Certified bond orders and charges of cyclobutenedione in the Hubbard model

The molecule is C₄H₂O₂, with the SMILES O=C1C=CC1=O. Its six heavy atoms, numbered in that order, have one π orbital each, and the six bonds are 1–2–3–4–5–6 and 2–5. The Hamiltonian is H = −t Σ hᵢⱼ + Σ εᵢnᵢ + U Σ nᵢ↑nᵢ↓, where hᵢⱼ = Σσ (c†ᵢσ cⱼσ + h.c.) hops along a bond. Here t = 1 and U = 6, so energies are in units of t. The site energy εᵢ is −1 on oxygens 1 and 6, and 0 elsewhere.

Consider the lowest state of this finite lattice model with six π electrons and total spin S = Sᶻ = 0, or the equal mixture if there are several. We bound its expectation values of 11 local operators X, such as h₁₂, n₁, n₃↑n₃↓ and S₁·S₂. A bond's order is ⟨hᵢⱼ⟩/2.

Bounds are rounded outwards (lower ones down, upper ones up). Ratios and percentages come from the printed numbers.

The Hückel levels are −2.414, −1.481, −1, 0.311, 0.414 and 2.170, so six free electrons close a shell below a gap of 1.311. Atom by atom, the frontier orbitals are (0.50, 0, −0.50, −0.50, 0, 0.50) at −1 and (0.28, −0.37, −0.53, 0.53, 0.37, −0.28) at 0.311. A Lanczos vector of spin 0 over 400 determinants shows that the lowest singlet has ⟨H⟩ ≤ −4.4824, against −3.9100 for the best determinant found, a correlation energy of 0.5724. So that singlet's ⟨X⟩ lies between the least and greatest values over all moments that obey its ceiling on ⟨H⟩, make ⟨A†B⟩ a positive semidefinite matrix, and have ⟨A†Z⟩ = 0 for Z = Σnᵢ − 6 and the total Sᶻ and S⁺. They are also invariant under spin rotations and the symmetry (1↔6, 2↔5, 3↔4). A and B run over 1, cᵢσ, nᵢ, nᵢ↑nᵢ↓, cᵢ↑cᵢ↓ and the spins Sᵢ and the families below, together with adjoints, spin-rotated images and i ↔ j.

level | added | moments | ⟨H⟩ ≥ | room under the ceiling | room/correlation energy | seconds for all X
1 | nᵢ↓cᵢ↑ on the 6 atoms | 90 | −5.0225 | 0.5401 | 94% | 0.9
2 | Sᶻᵢcⱼ↑ + S⁻ᵢcⱼ↓ on the 6 bonds; Sᶻᵢcₖ↑ + S⁻ᵢcₖ↓ on the 6 pairs i, k two bonds apart | 274 | −4.5399 | 0.0575 | 10% | 2.8
3 | c†c and cc on all 15 pairs (the D, Q and G conditions); Sᶻᵢ(nⱼ↓ − ½)cⱼ↑ + S⁻ᵢ(nⱼ↑ − ½)cⱼ↓ on the 6 bonds; three-site density matrices, ρ ⪰ 0 on the 8 connected triples; nᵢcⱼ↑ on the 6 bonds | 781 | −4.4937 | 0.0113 | 2.0% | 22
4 | stationarity conditions, ⟨[H, A†B]⟩ = 0, true of any eigenstate, for A and B of the form cᵢ↑ or nᵢ↓cᵢ↑ | 785 | −4.4935 | 0.0111 | 1.9% | 23

Each end of each interval on ⟨X⟩ has its own verified certificate.

X | free electrons | level 1 | level 2 | level 3 | level 4 | symmetry-averaged trial state
h₁₂ | 1.465 | [0.27, 1.53] | [0.75, 1.21] | [0.893, 1.102] | [0.932, 1.048] | 1.007
h₂₃ | 0.854 | [0.10, 1.34] | [0.35, 0.81] | [0.445, 0.649] | [0.469, 0.616] | 0.533
h₂₅ | 0.635 | [−0.25, 1.42] | [0.21, 0.78] | [0.345, 0.597] | [0.391, 0.546] | 0.459
h₃₄ | 1.441 | [−0.14, 1.64] | [0.59, 1.23] | [0.774, 1.065] | [0.838, 1.000] | 0.923
h₁₂ − h₂₅ | 0.830 | [−0.86, 1.43] | [0.08, 0.88] | [0.342, 0.708] | [0.401, 0.644] | 0.548
n₁ | 1.538 | [0.90, 1.18] | [0.988, 1.076] | [1.0095, 1.0466] | [1.0248, 1.0301] | 1.0275
n₂ | 0.682 | [0.82, 1.13] | [0.928, 1.024] | [0.9559, 0.9968] | [0.9740, 0.9797] | 0.9765
n₂↑n₂↓ | 0.116 | [0.005, 0.181] | [0.035, 0.094] | [0.0481, 0.0739] | [0.0575, 0.0633] | 0.0599
n₃↑n₃↓ | 0.152 | [0.001, 0.163] | [0.027, 0.085] | [0.0412, 0.0662] | [0.0504, 0.0566] | 0.0529
S₁·S₂ | −0.201 | [−0.73, 0.73] | [−0.63, −0.40] | [−0.592, −0.491] | [−0.588, −0.497] | −0.555
S₂·S₅ | −0.038 | [−0.72, 0.72] | [−0.32, 0.02] | [−0.228, −0.074] | [−0.225, −0.077] | −0.144

Level 2 proves that bond 1–2 has a higher order than 2–5, that the interaction lowers ⟨n₃↑n₃↓⟩ and that the interaction lowers ⟨S₁·S₂⟩. Level 3 proves that atom 1 has a negative π charge and that atom 2 has a positive π charge. Subtracting level 4's intervals of h₁₂ and h₂₅ would give [0.386, 0.657], 1.12 times as wide as bounding the difference itself. Stationarity narrows the intervals by 4% for S₂·S₅ up to 86% for n₂.

A worse trial state raises the ceiling. At level 3 the interval for h₂₅ then grows like this:

ceiling raised by | room | interval | width/√room
0 | 0.0113 | [0.345, 0.597] | 2.4
0.01 | 0.0213 | [0.301, 0.646] | 2.4
0.03 | 0.0413 | [0.239, 0.718] | 2.4
0.2 | 0.2113 | [−0.019, 1.046] | 2.3

From the first row to the third, the width goes as the room to the power 0.50, near the ½ expected if the least energy at fixed ⟨X⟩ is quadratic in ⟨X⟩.